Ground-state energy of soft matter on a line with the double-Gaussian potential exp(−5r²) − 0.5 exp(−10r²)

Identical classical particles lie on a line at mean density 1, with the pair energy v(r) = exp(−5r²) − 0.5 exp(−10r²). They may coincide. Bound e₀, the infimum of the energy per particle e over all periodic configurations, with any cell and any number of particles in it.

Bounds are rounded outwards (lower ones down, upper ones up) after allowing for numerical error, which can move even a round value. Unless stated otherwise, gaps come from the printed bounds.

Poisson summation gives, for any smooth and rapidly falling radial h,
e = [ĥ(0) − h(0)]/2 + ½ Σ n (v − h)(r) + ½ Σ m ĥ(k),
where n is the mean number of partners at distance r, m ≥ 0 is the Bragg intensity at |k| > 0 (1 for each reciprocal vector of a lattice), and transforms use exp(−2πik·x). The first term is Cohn and Kumar's bound if h ≤ v and ĥ ≥ 0. Numerically v̂(0) = 0.5124, and v̂ dips to −0.025 at k = 1.33, so h = v isn't allowed. The evenly spaced crystal has its first Bragg shell at 1.000, and putting that at the dip would take (1.000/1.33) = 0.75 particles per site.

The best trial crystal from a wider scan, and four of its rivals, with each pair on a site costing v(0) = 0.5. Both v and e use the unrounded r, and e covers all shells, with the tail bounded.
crystal | per site | first three r (n) on other sites | v(r) | e, at most
evenly spaced | 1 | 1 (2), 2 (2), 3 (2) | 0.00672, 2.1×10⁻⁹, <10⁻¹² | 0.0067152490954
evenly spaced | 2 | 2 (4), 4 (4), 6 (4) | 2.1×10⁻⁹, <10⁻¹², <10⁻¹² | 0.251
evenly spaced | 3 | 3 (6), 6 (6), 9 (6) | <10⁻¹², <10⁻¹², <10⁻¹² | 0.501
evenly spaced | 4 | 4 (8), 8 (8), 12 (8) | <10⁻¹², <10⁻¹², <10⁻¹² | 0.751
evenly spaced | 5 | 5 (10), 10 (10), 15 (10) | <10⁻¹², <10⁻¹², <10⁻¹² | 1.001

A certificate of degree 3. With x = πr² and y = πk², the transform takes x, x², x³ times e⁻ˣ to 0.5 − y, 0.75 − 3y + y², 1.875 − 11.25y + 7.5y² − y³ times e⁻ʸ. So
h = (0.1189 + 0.02414x + 0.02328x² − 0.008682x³) e⁻ˣ has
ĥ = (0.13215125 + 0.0036925y − 0.041835y² + 0.008682y³) e⁻ʸ.
Interval arithmetic proves h ≤ v and ĥ ≥ 0. It's nearly tight at r = 1 (v = 0.006715, h = 0.006711) and k = 1 (ĥ = 2.3×10⁻⁶). With ĥ(0) = 0.13215 it gives e₀ ≥ 0.006625.

Higher degrees, verified in the same way, with the best of five widths. Gaps are relative to the upper bound. The shells (uncertified) are the first with a weight over 0.001 in the relaxed optimum, the cheapest n, m ≥ 0 that obey Poisson's formula to that degree. No configuration need have them.
degree | x/πr² | r (n) | k (m) | lower bound | gap | seconds (for that width)
3 | 1 | 1.002 (2.02) | 1.002 (2.02) | 0.0066288 | 1.3% | 0.04
7 | 1 | 1 (2), 2 (2) | 1 (2), 2 (2) | 0.0067152390 | 0.00015% | 0.08
15 | 1.5 | 1 (2), 2 (2), 3 (2.03) | 1 (2), 2 (2) | 0.0067152490897 | 8.5×10⁻⁸% | 0.2
So 0.0067152490897 ≤ e₀ ≤ 0.0067152490954.

The gap, from unrounded values, shell by shell in the best trial state:
shell | n or m | share of gap
r = 1 | 2 | 13.4%
r = 2 | 2 | 22.4%
r = 3 | 2 | 0.1%
k = 1 | 2 | 20.2%
k = 2 | 2 | 21.4%
k = 3 | 2 | 18.3%
Farther shells supply 4.2%.

The last h also proves e₀ ≥ 0.0669261255642ρ − 0.0602108764745 at every density ρ.